An image state outside a dielectric in a pressing field and a parallel magnetic field

The image charge is 0.5, so v = 0.125/z. In atomic units H = −½ d²/dz² + V on the continuum z > 0, with a hard wall at 0 and V = −v + 0.001z + 0.0008z², for B = 0.04 and an orbit centred on the wall. Enclose E, the second level.

Bounds are rounded outwards (lower ones down, upper ones up), and coefficients so as to lower each tangent and raise the parabola. Gaps and percentages come from the printed numbers.

Since V ≥ −0.125/z, the Coulomb level with one node, n = 2, gives E ≥ −0.125²/(2·2²) = −1/512. V is convex in 1/z, so it lies above its tangent at z = 6.7, 0.1211 − 0.6512/z. Hence E ≥ 0.1211 − 0.6512²/(2·2²) ≥ 0.068. V is concave in z², so it lies below the parabola −0.01633 + 0.0009413z² that touches at z = 9. Its frequency is ω = √0.0018826, so E ≤ −0.01633 + 3.5ω ≤ 0.13554.

Some values, each from the unrounded v:
z | V | tangent | parabola
0.2 | −0.625 | −3.13 | −0.0163
0.8 | −0.155 | −0.693 | −0.0157
2 | −0.0573 | −0.205 | −0.0126
4 | −0.0145 | −0.0417 | −0.00127
6 | 0.0140 | 0.0126 | 0.0176
8 | 0.0436 | 0.0397 | 0.0439
10 | 0.0775 | 0.0560 | 0.0778
20 | 0.334 | 0.0885 | 0.360
40 | 1.32 | 0.105 | 1.49

Temple's E ≥ ⟨H⟩ − variance/(ρ − ⟨H⟩) needs a floor ρ under all but two levels. The tangent at z = 8.2, with n = 3, gives 0.1777 − 1.075²/(2·3²) ≥ 0.1134, which is below E. Counting nodes in a staircase below V gives ρ = 0.2058.

Lehmann's and Ritz's bounds from z (1 + (α − 0.125)z)exp(−αz), with a geometric sequence of α chosen afresh in each row. The moments (uncertified) are Ritz's, and the variance is that of the mixture with the highest Temple bound. Gaps are relative to the last ⟨v⟩.
functions | first α | ratio | ⟨z⟩ | ⟨v⟩ | variance | lower | upper | gap/⟨v⟩ | seconds, given the α
2 | 0.39 | 1.2 | 7.85 | 0.0329 | 0.0030 | 0.092 | 0.136 | 1.7 | 0.02
3 | 0.46 | 1.2 | 8.21 | 0.0261 | 8.2e-4 | 0.1170 | 0.1271 | 0.39 | 0.02
4 | 0.5 | 1.2 | 8.25 | 0.0256 | 3.4e-4 | 0.1212 | 0.1255 | 0.17 | 0.02
6 | 0.4 | 1.2 | 8.05 | 0.0258 | 1.1e-4 | 0.12304 | 0.12391 | 0.034 | 0.03
9 | 0.5 | 1.2 | 8.00 | 0.0257 | 1.6e-5 | 0.123522 | 0.123614 | 0.0036 | 0.05
13 | 0.2 | 1.2 | 8.00 | 0.0257 | 1.2e-6 | 0.1235943 | 0.1236018 | 2.9e-4 | 0.06
18 | 0.1 | 1.2 | 8.00 | 0.0257 | 1.6e-7 | 0.1235994 | 0.1236011 | 6.6e-5 | 0.08

So 0.1235994 ≤ E ≤ 0.1236011. Half of the variance comes from z < 3.2 with two functions, and from z < 11 with 18. Relative to ⟨v⟩, the earlier lower bounds fall short of the best upper one by 489% (Coulomb) and 216% (tangent).

Varying B:
B | tangent | parabola | lower | upper
0.014 | 0.02722 | 0.05554 | 0.047049 | 0.047051
0.028 | 0.0481 | 0.09745 | 0.086884 | 0.086895
0.04 | 0.068 | 0.13554 | 0.123599 | 0.123602
0.056 | 0.0955 | 0.1878 | 0.174098 | 0.174107
0.112 | 0.1976 | 0.3751 | 0.356590 | 0.356635